Consistent marginals for the spin-½ Heisenberg two-leg ladder with four-spin exchange

Each cell n ∈ ℤ has spins aₙ and bₙ of length ½ (ħ = 1), and

H = Σₙ [aₙ·aₙ₊₁ + bₙ·bₙ₊₁ + 0.75 aₙ·bₙ + 4 (aₙ·bₙ)(aₙ₊₁·bₙ₊₁)].

Bound the ground-state energy per cell, e, by requiring a cluster's density matrix to look translation invariant.

Gaps and percentages come from the printed, rounded numbers, unless stated otherwise.

On the consecutive sites a₁, b₁, a₂, b₂, a₃ (written a₁…a₃), sharing each term equally among its copies gives

K = (1/2) (a₁·a₂ + a₂·a₃) + b₁·b₂ + (3/8) (a₁·b₁ + a₂·b₂) + 4 (a₁·b₁)(a₂·b₂),

whose translates add up to H. The sectors of K begin at −1.5713 for total spin ½ (5 multiplets), −1.288 for 3/2 (4) and 0.9375 for 5/2 (1). So e ≥ −1.572 (bounds are verified and rounded outwards). Averaged over translations, the true state has the same reduced density matrix (marginal) on a₁b₁a₂ and a₂b₂a₃, and minimizing ⟨K⟩ under that condition raises the bound to −1.293. To see what matters, each row below requires one more operator to have the same mean on all its copies in the cluster. Each was picked for its gain and simplicity, from up to 13 tried at that step.

operator | copies' means in the previous optimal density matrix | e ≥ | part of the full gain so far
bₙ·aₙ₊₁ | 0.18, −0.12 | −1.399 | 62%
aₙ·aₙ₊₁ | −0.06, −0.57 | −1.293 | 100%

The multipliers of these conditions add terms that cancel between translates. Rounded, they give the certificate

K′ = 0.75 a₁·a₂ + 0.25 a₂·a₃ + b₁·b₂ + 0.375 a₁·b₁ + 0.375 a₂·b₂ + 4 (a₁·b₁)(a₂·b₂) + 0.75 b₁·a₂ − 0.75 b₂·a₃.

The sectors of K′ begin at −1.300 for total spin ½, −1.287 for 3/2 and 0.9375 for 5/2. So e ≥ −1.300. The last row's −1.293 uses the multipliers before rounding, in a separate certificate.

On a₁…a₄, equal shares give −1.286, and equal marginals on a₁…a₃ and a₂…a₄ give −1.139.

operator | copies' means in the previous optimal density matrix | e ≥ | part of the full gain so far | lost if only this row is dropped (from unrounded values)
aₙ·aₙ₊₁ | −0.25, −0.01, −0.60 | −1.212 | 50% | 30%
(aₙ·aₙ₊₁)(bₙ·aₙ₊₂) | 0.24, 0.09 | −1.199 | 59% | 1%
(aₙ·aₙ₊₂)(bₙ·aₙ₊₁) | 0.023, 0.063 | −1.191 | 65% | 0.4%
(aₙ·bₙ)(bₙ₊₁·aₙ₊₂) | 0.017, 0.060 | −1.181 | 71% | 7%
(aₙ·bₙ₊₁)(aₙ₊₁·aₙ₊₂) | −0.042, 0.017 | −1.177 | 74% | 5%
(bₙ·bₙ₊₁)(aₙ₊₁·aₙ₊₂) | 0.246, 0.187 | −1.168 | 80% | 9%
(bₙ·aₙ₊₂)(aₙ₊₁·bₙ₊₁) | 0.113, 0.179 | −1.165 | 82% | 2%

Rounded, the multipliers of these conditions give

K″ = 0.35 a₁·a₂ + 0.6 a₂·a₃ + 0.05 a₃·a₄ + 0.5 b₁·b₂ + 0.5 b₂·b₃ + 0.25 a₁·b₁ + 0.25 a₂·b₂ + 0.25 a₃·b₃ + 2 (a₁·b₁)(a₂·b₂) + 2 (a₂·b₂)(a₃·b₃) + 0.1 (a₁·a₂)(b₁·a₃) − 0.1 (a₂·a₃)(b₂·a₄) − 0.1 (a₁·a₃)(b₁·a₂) + 0.1 (a₂·a₄)(b₂·a₃) − 0.4 (a₁·b₁)(b₂·a₃) + 0.4 (a₂·b₂)(b₃·a₄) − 0.3 (a₁·b₂)(a₂·a₃) + 0.3 (a₂·b₃)(a₃·a₄) + 0.3 (b₁·b₂)(a₂·a₃) − 0.3 (b₂·b₃)(a₃·a₄) − 0.1 (b₁·a₃)(a₂·b₂) + 0.1 (b₂·a₄)(a₃·b₃).

The sectors of K″ begin at −1.165 for total spin ½, −1.164 for 3/2, −0.998 for 5/2 and 0.9375 for 7/2. So e ≥ −1.165. The full −1.139 uses all the conditions, in a separate certificate.

Matrix-product states of bond dimension χ give e ≤ −1.003 (χ = 2), −1.013 (χ = 4), −1.035 (χ = 8), −1.048 (χ = 16) and −1.052 (χ = 32). The best product state found has −0.535, so the correlation energy is about 0.517. The table's three lower bounds impose no condition, equal means for the terms of H, and equal marginals. The gap from the third to −1.052 is given relative to the correlation energy.

best cluster tried of each length | states | no condition | terms of H | marginals | gap | time
a₁…b₂ | 16 | −1.4375 | −1.4375 | −1.4375 | 75% | 0.02 s
a₁…a₃ | 32 | −1.572 | −1.4375 | −1.293 | 47% | 0.02 s
a₁…b₃ | 64 | −1.236 | −1.232 | −1.232 | 35% | 0.04 s
a₁…a₄ | 128 | −1.286 | −1.207 | −1.139 | 17% | 0.04 s
a₁…b₄ | 256 | −1.234 | −1.136 | −1.113 | 12% | 0.06 s
a₁…a₅ | 512 | −1.243 | −1.136 | −1.100 | 9.3% | 0.1 s
b₁…a₆ | 1024 | −1.249 | −1.135 | −1.091 | 7.5% | 0.3 s
a₁…a₆ | 2048 | −1.194 | −1.109 | −1.085 | 6.4% | 5 s

Hence −1.085 ≤ e ≤ −1.052. The lower bound comes from the marginals on a₁…a₆, by a separate certificate that is not printed. On a₁…a₆, operators outside H close 42% of the gap left at −1.109.

uncertified mean | optimum on 5 spins | on 11 | trial state
aₙ·aₙ₊₁ | −0.178 | −0.237 | −0.217
bₙ·bₙ₊₁ | −0.400 | −0.237 | −0.217
aₙ·bₙ | −0.183 | −0.175 | −0.176
(aₙ·bₙ)(aₙ₊₁·bₙ₊₁) | −0.144 | −0.120 | −0.122
bₙ·aₙ₊₁ | 0.167 | 0.084 | 0.075

The optimum has entropy 2.46 bits on a₁…a₃ but 2.68 on a₁b₁a₂, a drop that no translation-invariant state can have. On a₁…a₆ the drop is 0.64 bits.

With coefficient g on O = (aₙ·bₙ)(aₙ₊₁·bₙ₊₁), equal marginals within a₁…a₅ and freshly optimized trial states with χ ≤ 16 give:

g | e ≥ | e ≤ | product state | gap | ⟨O⟩ at the optimum | in the trial state
1 | −0.971 | −0.924 | −0.625 | 16% | 0.061 | 0.057
2 | −0.947 | −0.906 | −0.570 | 12% | −0.013 | −0.016
4 | −1.100 | −1.048 | −0.535 | 10% | −0.113 | −0.121
6 | −1.377 | −1.361 | −0.553 | 2.0% | −0.170 | −0.177
8 | −1.7292 | −1.7224 | −0.6296 | 0.62% | −0.180 | −0.183